Delsarte–Yudin bounds for 24 particles on a circle with the soft-core repulsion 1/(1 + (r/0.8)³)

N = 24 classical particles lie on the unit circle in ℝ², and r is the chord between two. The energy E sums 1/(1 + (r/0.8)³) over all 276 pairs, and E₀ is its minimum. Particles may coincide.

Bounds, including those on the energy's second difference in N, are rounded outwards (lower ones down, upper ones up). Gaps and the slack on the trial come from the printed bounds, and shares of the slack are rounded so that they add up.

Write 1/(1 + (r/0.8)³) as f(t), with t = x·y = 1 − r²/2. For a pair at the angle θ put P_k(t) = cos kθ. By the addition theorem, each structure factor S_k = 1 + (1/12) Σ_pairs P_k(t) is a sum of squares. For h = Σ c_k P_k,
E = 288 c₀ − 12 h(1) + Σ_pairs (f − h) + 12 Σ_(k≥1) c_k S_k,
so E₀ ≥ 288 c₀ − 12 h(1) if h ≤ f and c₁, c₂, … ≥ 0. Numerically f = 0.328 + 0.407 P₁ + 0.198 P₂ + 0.0769 P₃ + 0.0193 P₄ − 0.00253 P₅ − 0.00792 P₆ − 0.00717 P₇ + … The negative P₅ term rules out h = f.

Linear programs find h, and interval arithmetic proves h ≤ f. The dual optimum (uncertified) gives a particle w partners at each contact point t, and its first negative S_k shows the least degree worth trying next.
degree | t (w) with w ≥ 0.01 | f(t) | lower bound | next S_k ≤ −0.002 (k ≤ 30) | seconds
1 | −0.043 (23) | 0.145 | 40.0 | S₂ = −22 | 0.03
2 | −1 (7.9), 0.455 (15.1) | 0.06, 0.31 | 61.9 | S₃ = −22 | 0.03
3 | −0.714 (11.8), 0.667 (11.2) | 0.075, 0.485 | 75.57 | S₄ = −22 | 0.04
4 | −1 (4.3), −0.427 (8.5), 0.585 (7.7), 1 (2.5) | 0.06, 0.096, 0.404, 1 | 79.830 | S₅ = −7.6 | 0.03
5 | −0.999 (4), −0.499 (8), 0.5 (8), 1 (3) | 0.06, 0.09, 0.339, 1 | 80.005993 | S₈ = −0.24 | 0.06
8 | −1 (4), −0.5 (8), 0.5 (8), 1 (3) | 0.06, 0.09, 0.339, 1 | 80.005996 | – | 0.04

The best of 300 descents puts the particles on 6 sites, to within r = 0.02: 6 sites holding 4. Pairs of sites lie at t = −1 (×3), −1/2 (×6), 1/2 (×6). Its S_k start 0, 0, 0, 0, 0, 24, 0. Its verified energy gives 80.005996 ≤ E₀ ≤ 80.005997. Random positions average 90.53, so the correlation energy (the amount that the upper bound saves) is 10.52. Relative to the correlation energy, the gap is 380% at degree 1, 172% at 2, 42% at 3, 1.7% at 4, under 0.0001% at 5 and under 0.0001% at 8.

A short certificate is exactly
h = 0.319459 + 0.39302 P₁ + 0.1896 P₂ + 0.07367 P₃ + 0.02101 P₄ + 0.00324 P₅,
with h ≤ f proved on 32 subintervals. It has h(1) = 0.999999 against f(1) = 1, so E₀ ≥ 80.00420. Its slack on the trial is 0.00180. From unrounded values, the S_k supply under 0.1% of that. The table shares out the rest, assigning the trial's pairs to the nearest local minimum of f − h.
t | P₁, P₂, P₃, P₄, P₅ | f | h | pairs | share of slack
−0.996 | −0.996, 0.984, −0.964, 0.937, −0.902 | 0.060320 | 0.060309 | 48 | 30.4%
−0.499 | −0.499, −0.502, 1, −0.496, −0.505 | 0.089778 | 0.089776 | 96 | 12.2%
0.5 | 0.5, −0.5, −1, −0.5, 0.5 | 0.338624 | 0.338614 | 96 | 55.4%
1 | 1, 1, 1, 1, 1 | 1.000000 | 0.999999 | 36 | 2.0%

The same h gives E₀ ≥ 0.1597295N² − 0.4999995N for every N.
N | lower | trial's sites × occupancy | upper
22 | 66.309 | 4×4 + 2×3 | 66.567
23 | 72.996 | 5×4 + 1×3 | 73.155
24 | 80.00420 | 6×4 | 80.005997
25 | 87.330 | 1×5 + 5×4 | 87.526
26 | 94.977 | 2×5 + 4×4 | 95.271
With the best bounds for 24, this puts E₀(25) − 2E₀(24) + E₀(23) between 0.31 and 0.67.

Must particles come close? If all pairs have r ≥ r₀, h ≤ f is only needed there, and degree 30 gives E ≥ 80.0243 for r₀ = 0.02. That exceeds the upper bound, so every ground state has a pair with r < 0.02.